Delsarte–Yudin and Cohn–Woo three-point bounds for 25 axes on ℝP⁸ with the Riesz repulsion 1/r²

N = 25 undirected axes in ℝ⁹ act as classical particles. Two at an angle θ have the distance r = sin θ. The energy E sums 1/r² over all 300 pairs, and E₀ is its minimum.

Bounds are rounded outwards (lower ones down, upper ones up) after allowing for numerical error, which can move even a round value. The percentages that pairs and triples leave or close come from the printed bounds.

With t = cos²θ, a pair has f(t) = 1/(1 − t). The zonal polynomials of ℝP⁸ are P₁ = (9t − 1)/8, P₂ = (143t² − 66t + 3)/80, P₃ = (221t³ − 195t² + 39t − 1)/64, P₄ = (969t⁴ − 1292t³ + 510t² − 60t + 1)/128, … By the addition theorem, each structure factor S_k = 1 + (2/25) Σ_pairs P_k(t) is a sum of squares. For h = Σ c_k P_k,
E = 312.5 c₀ − 12.5 h(1) + Σ_pairs (f − h) + 12.5 Σ_(k≥1) c_k S_k,
so E₀ ≥ 312.5 c₀ − 12.5 h(1) if h ≤ f and c₁, c₂, … ≥ 0.

Where should h touch f? The uniform moments are ⟨t^j⟩ = 1/9, 1/33, … If S₁ to S_m vanished, a particle's 24 partners would have Σ t^j = 25⟨t^j⟩ − 1 = 16/9, −8/33, … up to j = m. Rule m, the Gauss or Radau quadrature for these sums, puts w partners at each root t of a polynomial. As f's derivatives are nonnegative, its Hermite interpolant there is an h ≤ f. Each has c_k ≥ 0, and proves E₀ ≥ 12.5 Σ w f. The last column is the rule's own 1 + Σ w P_(m+1)(t), which no real configuration can make negative. All entries are calculated from the unrounded t and w.
m | polynomial | t (w) | f(t) | lower bound | S_(m+1)
1 | 27t − 2 | 2/27 (24) | 1.080 | 323.999 | 0.67
At m = 2, the rule has a root outside (0, 1). Rule 1 has S₃ = 1.3, S₄ = 0.79, S₅ = 1.1, S₆ = 0.96, S₇ = 1.0, and nothing negative up to k = 12, so by duality those degrees add nothing.

The tangent at t = 0.07 is, to 5 decimals,
h = 1.07527 + 1.1562(t − 0.07)
= 0.99433 + 1.1562t
= 1.1228 + 1.02774 P₁.
Here f − h = (t − 0.07)² f⁽²⁾(ξ)/2 ≥ 0, h(1) = 2.15054 and E₀ ≥ 323.99.

Rule 1 needs equiangular axes with Σ_z (x·z)(z·y) = (25/9) x·y. Among the 23 triangles on a pair, positive minus negative products of cosines would number (7/9)/√t = 2.8577, so 12.9289 would be positive, which isn't an integer. About one particle, each of its partners would see others at azimuthal cosines 0.214 (×12.929), −0.374 (×10.071), so (from the unrounded values) their structure factors on S⁷ would start 0, 0, 0.86, 0.62, 1.34, 1.36.

For three distinct particles x, y, z let u = x·y, v = x·z, p = y·z − uv and q = (1 − u²)(1 − v²). The zonal polynomials of the azimuths about x become Q₀ = 1, Q₁ = p, Q₂ = (8p² − q)/7, Q₃ = (10p³ − 3pq)/7, Q₄ = (40p⁴ − 20p²q + q²)/21, Q₅ = (56p⁵ − 40p³q + 5pq²)/21, … Averaged over triples, for i, j of the parity of k, M_k[i, j] = 23⟨u^i v^j Q_k⟩ + ⟨u^(i+j) (1 − u²)^k⟩ is positive semidefinite, by the same addition theorem, and the Gram determinant requires q ≥ p². A semidefinite program adds this up to total degree D, and interval arithmetic verifies its bound (D = 20 lost precision and is left out).
D | moments | nearest shells t (w) with w > 0.06, uncertified | lower bound | seconds
8 | 14 | 0.07 (24) | no gain | 0.1
12 | 33 | 0.07 (24) | no gain | 0.5
16 | 63 | 0.07 (24) | no gain | 1.3

The best of 1000 numerical descents has, numerically, 2 kinds of site (24 + 1). Its pairs lie at t = 0.065 (×168), 0.070 (×84), 0.082 (×24), 0.142 (×24), where f = 1.070, 1.076, 1.089, 1.166 (at the unrounded t). Its verified energy gives 323.999 ≤ E₀ ≤ 324.195. Random positions average 350.00, so the correlation energy (the amount that the upper bound saves) is 25.81. Pairs alone leave 0.76% of the correlation energy. Triples close 0% of that at D = 8, 0% at D = 12 and 0% at D = 16, leaving 0.76%.